Testing a local energy with a kink for a linear-plus-quartic potential on the line

(a) A particle on the line has H = −d²/dx² + V with V = 2x⁴ − 2|x| (ħ²/2m = 1). E₀ is its lowest energy. It is claimed that ξ = exp(3|x|/2 − 31x²/20 + 2|x|³/15) has Hξ/ξ ≥ C = 17/20 for x ≠ 0, and hence that E₀ ≥ C. Check the argument and its conclusion.
(b) As in (a), with V = 4x⁴ − 2|x|, ξ = exp(3|x|/2 − 15x²/8 + |x|³/6) and C = 3/2.
(c) As in (a), with V = 9x⁴ − 2|x|, ξ = exp(3|x|/2 − 7x²/3 + |x|³/3) and C = 1497/625.

Bounds are rounded outwards (lower ones down, upper ones up). Gaps and percentages come from the rounded numbers as printed.

(a) The ground state has no node, so work among even states. By symmetry all formulas are written for x > 0.

With W = −ξ′/ξ = −2x²/5 + 31x/10 − 3/2 and U = V + W′ − W²,
  W′ = 31/10 − 4x/5 and W² = 4x⁴/25 − 62x³/25 + 1081x²/100 − 93x/10 + 9/4
  U = 46x⁴/25 + 62x³/25 − 1081x²/100 + 13x/2 + 17/20
  U − 17/20 = 46x⁴/25 + 62x³/25 − 1081x²/100 + 13x/2 = x(x − 1)²(46x/25 + 55/16) + (1089/400)x(x − 35/33)² ≥ 0
so the premise is right. But W jumps from 3/2 to −3/2 at the origin, which adds −3δ(x) to U. The argument proves only H + 3δ(x) ≥ 17/20.

The state ψ = e^(−a²x²/2) has ⟨xⁿ⁺²⟩/⟨xⁿ⟩ = (n + 1)/(2a²) and ⟨x⟩ = 1/(√π·a), and kinetic energy a²/2. So ⟨H⟩ = a²/2 + 3/(2a⁴) − 2/(√π·a), which has a minimum near a = 1.25, and a = 4/3 gives E₀ ≤ 8/9 + 243/512 − 3/(2√π) < 0.518. That is less than C, so the conclusion is false.

A valid lower bound. For real W(x), integrating ‖ψ′ + Wψ‖² by parts gives H = A†A + U, with A = d/dx + W and U = V + W′ − W² (W(0) = 0 leaves no boundary term). As A†A ≥ 0, E₀ ≥ inf U, and a number lies under U if the difference can be written with no negative term. With W = bx² + ax, U = (2 − b²)x⁴ − 2abx³ − a²x² + (2b − 2)x + a, and inf U is largest near a = 0.363 and b = 1.14. For W = 17x²/15 + 11x/30,
  W′ = 34x/15 + 11/30 and W² = 289x⁴/225 + 187x³/225 + 121x²/900
  U = 161x⁴/225 − 187x³/225 − 121x²/900 + 4x/15 + 11/30
  U − 71/200 = x(x − 17/20)²(161x/225 + 289/750) + (109/30000)(x − 5/3)² + 337x/900000 + 17/10800 ≥ 0
so E₀ ≥ 71/200 = 0.355.

So 0.355 ≤ E₀ ≤ 0.518, a gap of 12% of the zero-point energy (1.36). Numerically (uncertified) E₀ ≈ 0.4156. On the same scale the lower bound misses it by 4.5%, and the upper by 7.5%. C = 0.85 lies above the numerical E₀ by 32% of that scale.

(b) With W = −ξ′/ξ = −x²/2 + 15x/4 − 3/2 and U = V + W′ − W²,
  W′ = 15/4 − x and W² = x⁴/4 − 15x³/4 + 249x²/16 − 45x/4 + 9/4
  U = 15x⁴/4 + 15x³/4 − 249x²/16 + 33x/4 + 3/2
  U − 3/2 = 15x⁴/4 + 15x³/4 − 249x²/16 + 33x/4 = x(x − 7/8)²(15x/4 + 1023/128) + (297/128)x(x − 23/24)² ≥ 0
so the premise is right. But W jumps from 3/2 to −3/2 at the origin, which adds −3δ(x) to U. The argument proves only H + 3δ(x) ≥ 3/2.

The state ψ = e^(−a²x²/2) has ⟨xⁿ⁺²⟩/⟨xⁿ⟩ = (n + 1)/(2a²) and ⟨x⟩ = 1/(√π·a), and kinetic energy a²/2. So ⟨H⟩ = a²/2 + 3/a⁴ − 2/(√π·a), which has a minimum near a = 1.43, and a = 3/2 gives E₀ ≤ 9/8 + 16/27 − 4/(3√π) < 0.966. That is less than C, so the conclusion is false.

A valid lower bound. With W = bx² + ax, U = (4 − b²)x⁴ − 2abx³ − a²x² + (2b − 2)x + a, and inf U is largest near a = 0.772 and b = 1.34. For W = 4x²/3 + 23x/30,
  W′ = 8x/3 + 23/30 and W² = 16x⁴/9 + 92x³/45 + 529x²/900
  U = 20x⁴/9 − 92x³/45 − 529x²/900 + 2x/3 + 23/30
  U − 3/4 = (x − 3/4)²(20x²/9 + 512x/405 + 4/135) + 2x³/81 + 13x²/450 ≥ 0
so E₀ ≥ 3/4 = 0.75.

So 0.750 ≤ E₀ ≤ 0.966, a gap of 13% of the zero-point energy (1.63). Numerically (uncertified) E₀ ≈ 0.8776. On the same scale the lower bound misses it by 7.8%, and the upper by 5.4%. C = 1.5 lies above the numerical E₀ by 38% of that scale.

(c) With W = −ξ′/ξ = −x² + 14x/3 − 3/2 and U = V + W′ − W²,
  W′ = 14/3 − 2x and W² = x⁴ − 28x³/3 + 223x²/9 − 14x + 9/4
  U = 8x⁴ + 28x³/3 − 223x²/9 + 10x + 29/12
  U − 1497/625 = 8x⁴ + 28x³/3 − 223x²/9 + 10x + 161/7500 = (x − 7/10)²(8x² + 308x/15 + 23/525) + 8x²/1575 ≥ 0
so the premise is right. But W jumps from 3/2 to −3/2 at the origin, which adds −3δ(x) to U. The argument proves only H + 3δ(x) ≥ 1497/625.

The state ψ = e^(−a²x²/2) has ⟨xⁿ⁺²⟩/⟨xⁿ⟩ = (n + 1)/(2a²) and ⟨x⟩ = 1/(√π·a), and kinetic energy a²/2. So ⟨H⟩ = a²/2 + 27/(4a⁴) − 2/(√π·a), which has a minimum near a = 1.67, and a = 5/3 gives E₀ ≤ 25/18 + 2187/2500 − 6/(5√π) < 1.587. That is less than C, so the conclusion is false.

A valid lower bound. With W = bx² + ax, U = (9 − b²)x⁴ − 2abx³ − a²x² + (2b − 2)x + a, and inf U is largest near a = 1.34 and b = 1.69. For W = 5x²/3 + 4x/3,
  W′ = 10x/3 + 4/3 and W² = 25x⁴/9 + 40x³/9 + 16x²/9
  U = 56x⁴/9 − 40x³/9 − 16x²/9 + 4x/3 + 4/3
  U − 4/3 = 56x⁴/9 − 40x³/9 − 16x²/9 + 4x/3 = x(x − 5/8)²(56x/9 + 13/4) + (1/12)x(x − 7/8)² ≥ 0
so E₀ ≥ 4/3 > 1.333.

So 1.333 ≤ E₀ ≤ 1.587, a gap of 12% of the zero-point energy (2.08). Numerically (uncertified) E₀ ≈ 1.5115. On the same scale the lower bound misses it by 8.6%, and the upper by 3.6%. C = 2.3952 lies above the numerical E₀ by 42% of that scale.